Anticommuting sets for the XY model in a field on a triangle with a tail

Each site has a spin ½ with Pauli matrices X, Y, Z, and a string is a product of these. Enclose the lowest eigenvalue E₀ of
  (a) H = −2X₁X₂ − 3X₁X₃ − 3X₂X₃ − 2X₃X₄ − 2Y₁Y₂ − 2Y₁Y₃ − 2Y₂Y₃ − 2Y₃Y₄ − X₁ − X₂ − 4X₃ − 4X₄
  (b) H = −4X₁X₂ − X₁X₃ − X₂X₃ − 4X₃X₄ − 3Y₁Y₂ − 2Y₁Y₃ − 2Y₂Y₃ − Y₃Y₄ − X₁ − X₂ − 5X₃ − X₄

Bounds are rounded outwards (lower ones down, upper ones up). Percentages come from the rounded numbers as printed.

(a) Giving each term its own lowest eigenvalue, E₀ ≥ −28. These terms anticommute:
  X₁X₂ with Y₁Y₃, Y₂Y₃
  X₁X₃ with Y₁Y₂, Y₂Y₃, Y₃Y₄
  X₂X₃ with Y₁Y₂, Y₁Y₃, Y₃Y₄
  X₃X₄ with Y₁Y₃, Y₂Y₃
  Y₁Y₂ with X₁, X₂
  Y₁Y₃ with X₁, X₃
  Y₂Y₃ with X₂, X₃
  Y₃Y₄ with X₃, X₄
A sum Σ aP of mutually anticommuting strings squares to Σ a², so it is at least −√(Σ a²). Splitting the terms into such groups,
  −2Y₁Y₂ − 3X₁X₃ ≥ −√(4 + 9) = −√13
  −4X₃ − 2Y₂Y₃ ≥ −√(16 + 4) = −2√5
  −3X₂X₃ − 2Y₁Y₃ ≥ −√(9 + 4) = −√13
  −4X₄ − 2Y₃Y₄ ≥ −√(16 + 4) = −2√5
  −X₁ − X₂ − 2X₁X₂ − 2X₃X₄ ≥ −6 (term by term)
and E₀ ≥ −6 − 4√5 − 2√13 ≥ −22.1554.

Putting a = ⟨P⟩ gives Σ⟨P⟩² ≤ 1 on any such set. These inequalities can be added with weights, even where the sets overlap. The weighted sets
  1 × {Y₁Y₂, X₁}
  1 × {Y₁Y₂, X₂}
  3 × {X₁X₃, Y₁Y₂}
  3 × {X₂X₃, Y₁Y₃}
  2 × {Y₁Y₃, X₃}
  2 × {X₁X₂, Y₂Y₃}
  1 × {Y₂Y₃, X₃}
  2 × {X₃X₄, Y₂Y₃}
  1 × {Y₃Y₄, X₃}
  4 × {Y₃Y₄, X₄}
add up to 2⟨X₁X₂⟩² + 3⟨X₁X₃⟩² + 3⟨X₂X₃⟩² + 2⟨X₃X₄⟩² + 5⟨Y₁Y₂⟩² + 5⟨Y₁Y₃⟩² + 5⟨Y₂Y₃⟩² + 5⟨Y₃Y₄⟩² + ⟨X₁⟩² + ⟨X₂⟩² + 4⟨X₃⟩² + 4⟨X₄⟩² ≤ 20. By Cauchy–Schwarz, with each squared coupling divided by its coefficient in that sum,
  ⟨H⟩² ≤ 20·(4/2 + 9/3 + 9/3 + 4/2 + 4/5 + 4/5 + 4/5 + 4/5 + 1 + 1 + 16/4 + 16/4) = 464,
so E₀ ≥ −4√29 ≥ −21.5407.

For an upper bound, take these blocks side by side (unnormalized, with Z = 1 on ↑):
  2|↑↑↑⟩ + 3|↑↑↓⟩ + 3|↑↓↑⟩ + 3|↑↓↓⟩ + 3|↓↑↑⟩ + 3|↓↑↓⟩ + 3|↓↓↑⟩ + 2|↓↓↓⟩ on sites 1, 2 and 3, with ⟨X₁⟩ = ⟨X₂⟩ = ⟨X₃⟩ = ⟨X₁X₂⟩ = ⟨X₁X₃⟩ = ⟨X₂X₃⟩ = 30/31, ⟨Y₃⟩ = 0, ⟨Y₁Y₂⟩ = ⟨Y₁Y₃⟩ = ⟨Y₂Y₃⟩ = 6/31
  |↑⟩ + |↓⟩ on site 4, with ⟨X₄⟩ = 1, ⟨Y₄⟩ = 0
A term's mean is the product of its parts' means in the blocks. This gives ⟨H⟩ = −2·(30/31) − 3·(30/31) − 3·(30/31) − 2·(30/31) − 2·(6/31) − 2·(6/31) − 2·(6/31) − 30/31 − 30/31 − 4·(30/31) − 4 = −640/31 ≤ −20.6451.

Hence −21.5407 ≤ E₀ ≤ −20.6451, a gap of 4.3% of the trial energy's depth below the spectrum's mean (at 0). Numerically (uncertified) E₀ ≈ −20.8458, so the lower bound has 78% of the slack. In the numerical ground state the sets have Σ⟨P⟩² ≈ 0.97, 0.97, 0.95, 0.91, 0.95, 0.97, 0.95, 0.97, 0.92, 1.00. Equality in the bound would need, among other things, ⟨Y₃Y₄⟩ ≈ 0.37, ⟨Y₁Y₃⟩ ≈ 0.37 and ⟨Y₂Y₃⟩ ≈ 0.37, where that state has 0.15, 0.23 and 0.23.

(b) Term by term, E₀ ≥ −26. Grouping the terms,
  −4X₁X₂ − 2Y₂Y₃ ≥ −√(16 + 4) = −2√5
  −3Y₁Y₂ − X₁X₃ ≥ −√(9 + 1) = −√10
  −5X₃ − Y₃Y₄ ≥ −√(25 + 1) = −√26
  −2Y₁Y₃ − 4X₃X₄ ≥ −√(4 + 16) = −2√5
  −X₁ − X₂ − X₂X₃ − X₄ ≥ −4 (term by term)
and E₀ ≥ −4 − 4√5 − √10 − √26 ≥ −21.2056.

The weighted sets
  2 × {Y₁Y₂, X₁}
  2 × {Y₁Y₂, X₂}
  2 × {X₁X₃, Y₁Y₂}
  2 × {X₂X₃, Y₁Y₂}
  4 × {X₁X₂, Y₁Y₃}
  6 × {Y₁Y₃, X₃}
  3 × {X₁X₂, Y₂Y₃}
  7 × {X₃X₄, Y₂Y₃}
  3 × {Y₃Y₄, X₃}
  2 × {Y₃Y₄, X₄}
add up to 7⟨X₁X₂⟩² + 2⟨X₁X₃⟩² + 2⟨X₂X₃⟩² + 7⟨X₃X₄⟩² + 8⟨Y₁Y₂⟩² + 10⟨Y₁Y₃⟩² + 10⟨Y₂Y₃⟩² + 5⟨Y₃Y₄⟩² + 2⟨X₁⟩² + 2⟨X₂⟩² + 9⟨X₃⟩² + 2⟨X₄⟩² ≤ 33. By Cauchy–Schwarz,
  ⟨H⟩² ≤ 33·(16/7 + 1/2 + 1/2 + 16/7 + 9/8 + 4/10 + 4/10 + 1/5 + 1/2 + 1/2 + 25/9 + 1/2) = 66385/168,
so E₀ ≥ −19.8784.

For an upper bound, start from the state with X₁X₂ = Y₁Y₂ = X₃ = X₄ = 1. With c = cos θ and s = sin θ, U = exp(iθG/2) has U†PU = cP + i·sPG if P anticommutes with G. Apply U in turn for
  G = Y₁Z₂, c₁ = 3/5, s₁ = 4/5
  G = Y₂Z₃, c₂ = 40/41, s₂ = −9/41
Only products of the fixed strings have nonzero means in the starting state, so ⟨X₁X₂⟩ = ⟨X₃X₄⟩ = ⟨X₃⟩ = c₂ = 40/41, ⟨X₁X₃⟩ = ⟨X₂⟩ = s₁c₂ = 32/41, ⟨X₂X₃⟩ = ⟨X₁⟩ = s₁ = 4/5, ⟨Y₁Y₂⟩ = c₁ = 3/5, ⟨Y₁Y₃⟩ = −c₁s₂ = 27/205, ⟨Y₂Y₃⟩ = −s₂ = 9/41, ⟨Y₃Y₄⟩ = 0, ⟨X₄⟩ = 1. This gives ⟨H⟩ = −4·(40/41) − 32/41 − 4/5 − 4·(40/41) − 3·(3/5) − 2·(27/205) − 2·(9/41) − 4/5 − 32/41 − 5·(40/41) − 1 = −3966/205 ≤ −19.3463.

Hence −19.8784 ≤ E₀ ≤ −19.3463, a gap of 2.8% of the trial energy's depth below the spectrum's mean (at 0). Numerically E₀ ≈ −19.5260, so the lower bound has 66% of the slack. In the ground state the sets have Σ⟨P⟩² ≈ 0.99, 0.99, 0.98, 0.98, 0.99, 0.97, 0.99, 0.99, 0.94, 1.00. Equality in the bound would need, among other things, ⟨Y₁Y₃⟩ ≈ 0.33, ⟨Y₂Y₃⟩ ≈ 0.33 and ⟨Y₃Y₄⟩ ≈ 0.33, where that state has 0.23, 0.23 and 0.14.